The 5pπ level of FN¹⁵⁺ at R = 4 bohr

An electron in ℝ³ has H = −½Δ − 9/r_A − 7/r_B in atomic units, with A and B fixed 4 apart. In ξ = (r_A+r_B)/4 and η = (r_B−r_A)/4, 5pπ has axial angular momentum m = 1, 3 nodes in ξ and no node in η. We enclose the 5pπ eigenvalue E.

Bounds are rounded outwards (lower ones down, upper ones up). Gaps and percentages come from the printed numbers, unless stated otherwise.

At R = 0 the level is the 5p state of charge 16, at −128/25. At large R, 5pπ becomes A's n = 5 parabolic state with n₁ = 3, n₂ = 0, at −81/50.

With E = −(1/8)p², 2r_Ar_B(H−E) splits into
X = −∂(ξ²−1)∂ + 1/(ξ²−1) + p²(ξ²−1) − 64ξ on ξ > 1 and Y = −∂(1−η²)∂ + 1/(1−η²) + p²(1−η²) − 8η on |η| < 1.
Let α be X's fourth eigenvalue, and β Y's lowest. Both grow with p, and they cancel at the p of 5pπ. So any p and λ with α ≥ λ ≥ −β prove E ≥ −(1/8)p², and the reverse inequalities prove the reverse.

For a lower bound take p = 4.68 and λ = −10, and put ν = 64/2p = 800/117 and x = 9.36(ξ−1). Expand in Laguerre functions, f = √x e^(−x/2) Σ cₖLₖ⁽¹⁾(x), whose squared norms go as the binomials C(k+1,1). X is the diagonal 18.72(k+1) − ν(ν−1) − 64, plus D†D with D = x d/dx + x/2 − 683/117, minus 4.68/(x+18.72). D†D is a sum of squares that link neighbouring k. The last term is −1/4 plus more squares, since f²x/(x+18.72) is the minimum of (f−d)² + xd²/18.72 over a second series d with coefficients dₖ. Dropping the squares that reach k ≥ 5 can only lower X + 10. It leaves a diagonal tail ≥ 18.1 and this form, exact in the proof and rounded here:
−75.45c₀² − 113.5c₁² − 114.0c₂² − 77.14c₃² − 2.826c₄² + (5.338c₀ + 2c₁)² + 2(4.338c₁ + 3c₂)² + 3(3.338c₂ + 4c₃)² + 4(2.338c₃ + 5c₄)² + 0.25(c₀ − d₀)² + 0.5(c₁ − d₁)² + 0.75(c₂ − d₂)² + (c₃ − d₃)² + 1.25(c₄ − d₄)² + 0.02671(d₀ − d₁)² + 0.08013(d₁ − d₂)² + 0.1603(d₂ − d₃)² + 0.2671(d₃ − d₄)².
Gaussian elimination, here and below on the exact form, gives the pivots 0.277 (d₀), −46.9 (c₀), 0.604 (d₁), −69.3 (c₁), 0.980 (d₂), −52.7 (c₂), 1.40 (d₃), 23.3 (c₃), 1.46 (d₄), 4.16 (c₄). Each negative one counts an eigenvalue under λ, and with 3 negative pivots, α ≥ −10.

On series Σ (2l+1)uₗPₗ⁽¹⁾(η) of associated Legendre functions, Y − 10 has the form Σ C(l+1,2)[(2l+1)(l²+l−18)uₗ² + 8(l+2)(uₗ−uₗ₊₁)² + 21.9024(l+2)(l+3)(uₗ−uₗ₊₂)²/(2l+3)]. Dropping the squares that reach l ≥ 7 leaves a tail ≥ 38 and this symmetric 6×6 band matrix:
l | diagonal | to l+1 | to l+2 | pivot
1 | 28.57 | −24 | −52.57 | 28.6
2 | 127.7 | −96 | −187.7 | 108
3 | 574.6 | −240 | −438.0 | 295
4 | 1924 | −480 | −836.3 | 801
5 | 3738 | −840 | – | 1293
6 | 8228 | – | – | 3971
With no negative pivot, β ≥ 10 and E ≥ −(1/8)(4.68)² ≥ −2.738.

For an upper bound keep every square, but set the coefficients with k ≥ 5 or l ≥ 7 to zero, which can only raise α and β. At p = 4.64, λ = −10.5 and ν = 200/29, X + 10.5 gives
−75.86c₀² − 114.6c₁² − 116.2c₂² − 80.70c₃² − 8.079c₄² + (5.397c₀ + 2c₁)² + 2(4.397c₁ + 3c₂)² + 3(3.397c₂ + 4c₃)² + 4(2.397c₃ + 5c₄)² + 5(1.397c₄)² + 0.25(c₀ − d₀)² + 0.5(c₁ − d₁)² + 0.75(c₂ − d₂)² + (c₃ − d₃)² + 1.25(c₄ − d₄)² + 0.02694(d₀ − d₁)² + 0.08082(d₁ − d₂)² + 0.1616(d₂ − d₃)² + 0.2694(d₃ − d₄)² + 0.4041d₄²,
with pivots 0.277 (d₀), −46.7 (c₀), 0.605 (d₁), −69.4 (c₁), 0.982 (d₂), −53.4 (c₂), 1.40 (d₃), 21.5 (c₃), 1.87 (d₄), −4.23 (c₄), so α < −10.5. Y − 10.5 gives Σ C(l+1,2)[(2l+1)(l²+l−18.5)uₗ² + 8(l+2)(uₗ−uₗ₊₁)² + 21.5296(l+2)(l+3)(uₗ−uₗ₊₂)²/(2l+3)], which is about −136 at (u₁, u₂, u₃, u₄, u₅, u₆) = (21, 12, 6, 2, 1, 0). So β < 10.5 and E < −2.691.

Keeping N Laguerre and L Legendre terms, and tuning p, gives these bounds on E. The spreads are the distances between the two bounds on α, and on β, at the true p.
N | L | α spread | β spread | lower | upper | gap/(−E) | time
0 | 0 | – | – | −4.35 | none | – | 7 ms
5 | 2 | 0.3 | 18 | −3.35 | −2.53 | 30% | 10 ms
5 | 4 | 0.3 | 5 | −2.93 | −2.68 | 9.2% | 9 ms
5 | 6 | 0.3 | 0.2 | −2.726 | −2.704 | 0.81% | 9 ms
6 | 8 | 0.0005 | 0.003 | −2.71269 | −2.71256 | 0.0048% | 9 ms
8 | 10 | 2×10⁻⁸ | 1×10⁻⁵ | −2.71257894 | −2.71257849 | 1.7×10⁻⁵% | 9 ms
8 | 12 | 2×10⁻⁸ | 2×10⁻⁸ | −2.7125785155 | −2.7125785138 | 6.3×10⁻⁸% | 8 ms
The first row, with no squares, solves 16p + 32/p − 1024/p² = 70.25. With long cuts but one whole group of squares omitted, the bound is −3.40 without D†D (25% too low), −3.22 without p²(1−η²) (19% too low), −2.800 without 8(1−η) (3.2% too low) and −2.7150 without the differences of the dₖ (0.089% too low).

Uncertified, the eigenfunctions of X and Y for 5pπ have ⟨ξ⟩ = 1.834, ⟨ξ²⟩ = 3.893, ⟨η⟩ = 0.765 and ⟨η²⟩ = 0.613. So ⟨1/r_A⟩ = (1/2)(1.834 + 0.765)/(3.893 − 0.613) = 0.396, ⟨1/r_B⟩ = (1/2)(1.834 − 0.765)/(3.893 − 0.613) = 0.163. Their unrounded values give ⟨−½Δ⟩ = 1.99 and, by the virial theorem, dE/dR = 0.18.

Changing the number of ξ nodes from 3, cuts that reach a gap of 0.01% before rounding give:
level | ξ, η nodes | p | N | L | E
2pπ | 0, 0 | 9.7 | 3 | 12 | [−11.870, −11.869]
3pπ | 1, 0 | 7.0 | 4 | 10 | [−6.0419, −6.0416]
4pπ | 2, 0 | 5.5 | 5 | 9 | [−3.8382, −3.8380]
5pπ | 3, 0 | 4.7 | 6 | 8 | [−2.7127, −2.7125]
6pπ | 4, 0 | 4.0 | 7 | 8 | [−2.0390, −2.0388]
Written as −256/(2(n−δ)²), their midpoints have the quantum defects δ ≈ −1.284, −1.603, −1.775, −1.869 and −1.923.